An electron in a layer with a magnetic field: hypervirial bounds

In effective atomic units, H = −½ d²/dz² + 18z² acts in the 1D continuum region 0 < z < 1, with ψ = 0 on both walls. A magnetic field B = 6 lies in the plane of the walls, and the momentum along them centres its parabola at z = 0. Use moments of the density to locate E, the lowest level, and its force on the wall at z = R = 1, meaning −∂E/∂R at fixed potential.

Bounds, including intermediate ones, are rounded outwards (lower ones down, upper ones up), and the e at which the search starts is rounded down. Gaps come from the printed numbers.

With z = x and e = 2E, u = ψ obeys −u″ + Qu = eu, where Q = 36x². Let ∫u² dx = 1 and w = u′(1)². For g(0) = 0, the commutator with g∂ + ∂g gives ⟨Dg⟩ = g(1)w, where Dg = ½g‴ + 2(e − Q)g′ − Q′g. So
  g = x: w = 2e − 144⟨x²⟩
  g = x²: w = 4e⟨x⟩ − 216⟨x³⟩
  g = x³: w = 6e⟨x²⟩ + 3 − 288⟨x⁴⟩
  g = x⁴: w = 8e⟨x³⟩ + 12⟨x⟩ − 360⟨x⁵⟩
  g = x⁵: w = 10e⟨x⁴⟩ + 30⟨x²⟩ − 432⟨x⁶⟩
  g = x⁶: w = 12e⟨x⁵⟩ + 60⟨x³⟩ − 504⟨x⁷⟩
  g = x⁷: w = 14e⟨x⁶⟩ + 105⟨x⁴⟩ − 576⟨x⁸⟩
  g = x⁸: w = 16e⟨x⁷⟩ + 168⟨x⁵⟩ − 648⟨x⁹⟩
If Dg > 0 inside and g(1) ≤ 0, the two sides have opposite signs, so no level has that e. Dg is linear in e, so checking two energies excludes all between. The windows below are placed knowing the levels, from local-energy bounds.

Since 18z² ≥ 0, and the lowest level without it is at least 4.934, E ≥ 4.934. The search therefore starts at e = 9.

g = 2x − 12x² + 17x³ − 8x⁴ has g(1) = −1 and
  Dg = e(4 − 48x + 102x² − 64x³) + 51 − 96x − 288x² + 2592x³ − 4896x⁴ + 2880x⁵.
At e = 9 that is 87 − 528x + 630x² + 2016x³ − 4896x⁴ + 2880x⁵, which stays above 6.9 on 0 < x < 1, coming closest near x = 0.32.
At e = 11 that is 95 − 624x + 834x² + 1888x³ − 4896x⁴ + 2880x⁵, which stays above 0.91 on 0 < x < 1, coming closest near x = 0.32.
This excludes 9 ≤ e ≤ 11.

g = 2x − 6x² − 12x³ + 54x⁴ − 61x⁵ + 23x⁶ has g(1) = 0 and
  Dg = e(4 − 24x − 72x² + 432x³ − 610x⁴ + 276x⁵) − 36 + 648x − 2118x² + 2676x³ + 3456x⁴ − 19440x⁵ + 26352x⁶ − 11592x⁷.
At e = 11 that is 8 + 384x − 2910x² + 7428x³ − 3254x⁴ − 16404x⁵ + 26352x⁶ − 11592x⁷, which stays above 2.6 on 0 < x < 1, coming closest near x = 0.62.
At e = 14 that is 20 + 312x − 3126x² + 8724x³ − 5084x⁴ − 15576x⁵ + 26352x⁶ − 11592x⁷, which stays above 1 on 0 < x < 1, coming closest near x = 0.59.
This excludes 11 ≤ e ≤ 14.

g = −2x − 79x² + 318x³ + 220x⁴ − 2394x⁵ + 3937x⁶ − 2677x⁷ + 677x⁸ has g(1) = 0 and
  Dg = e(−4 − 316x + 1908x² + 1760x³ − 23940x⁴ + 47244x⁵ − 37478x⁶ + 10832x⁷) + 954 + 2640x − 71532x² + 253284x³ − 372669x⁴ + 34536x⁵ + 1034208x⁶ − 1984248x⁷ + 1541952x⁸ − 438696x⁹.
At e = 24 that is 858 − 4944x − 25740x² + 295524x³ − 947229x⁴ + 1168392x⁵ + 134736x⁶ − 1724280x⁷ + 1541952x⁸ − 438696x⁹, which stays above 2 on 0 < x < 1, coming closest near x = 0.48.
At e = 35 that is 814 − 8420x − 4752x² + 314884x³ − 1210569x⁴ + 1688076x⁵ − 277522x⁶ − 1605128x⁷ + 1541952x⁸ − 438696x⁹, which stays above 2 on 0 < x < 1, coming closest near x = 0.71.
This excludes 24 ≤ e ≤ 35.

Local-energy bounds show that the lowest level is the only one between e = 14 and 24, with the next Δ ≈ 32.5 higher. For each degree of g, linear programs extend chains of excluded windows inwards from those two values until the steps become small, each aimed part of the way to the known level and checked exactly. On what is left, any g with g(1) = 1 puts w between the extremes of Dg.
degree | new windows | e ≥ | e ≤ | gap/Δ | w ≥ | w ≤ | seconds
4 | 0 | 14 | 24 | 0.31 | 0 | 15 | 0.05
6 | 4 | 16.1 | 24.0 | 0.24 | 0 | 12 | 0.1
8 | 9 | 17.8 | 19.5 | 0.052 | 5.1 | 7.4 | 0.2
10 | 13 | 18.65 | 18.90 | 0.0077 | 6.49 | 6.69 | 0.4
12 | 10 | 18.710 | 18.761 | 0.0016 | 6.553 | 6.610 | 0.4
14 | 16 | 18.7420 | 18.7440 | 6.2e-5 | 6.5899 | 6.5914 | 0.6
The best of these give 9.3710 ≤ E ≤ 9.3720, and the force w/(2R³) = w/2 lies between 3.29495 and 3.29570.

The eigenfunction has e ≈ 18.743, ⟨x⟩ ≈ 0.43034 and ⟨x²⟩ ≈ 0.21455 (uncertified), so the first relation reads w ≈ 37.486 − 30.895 ≈ 6.59.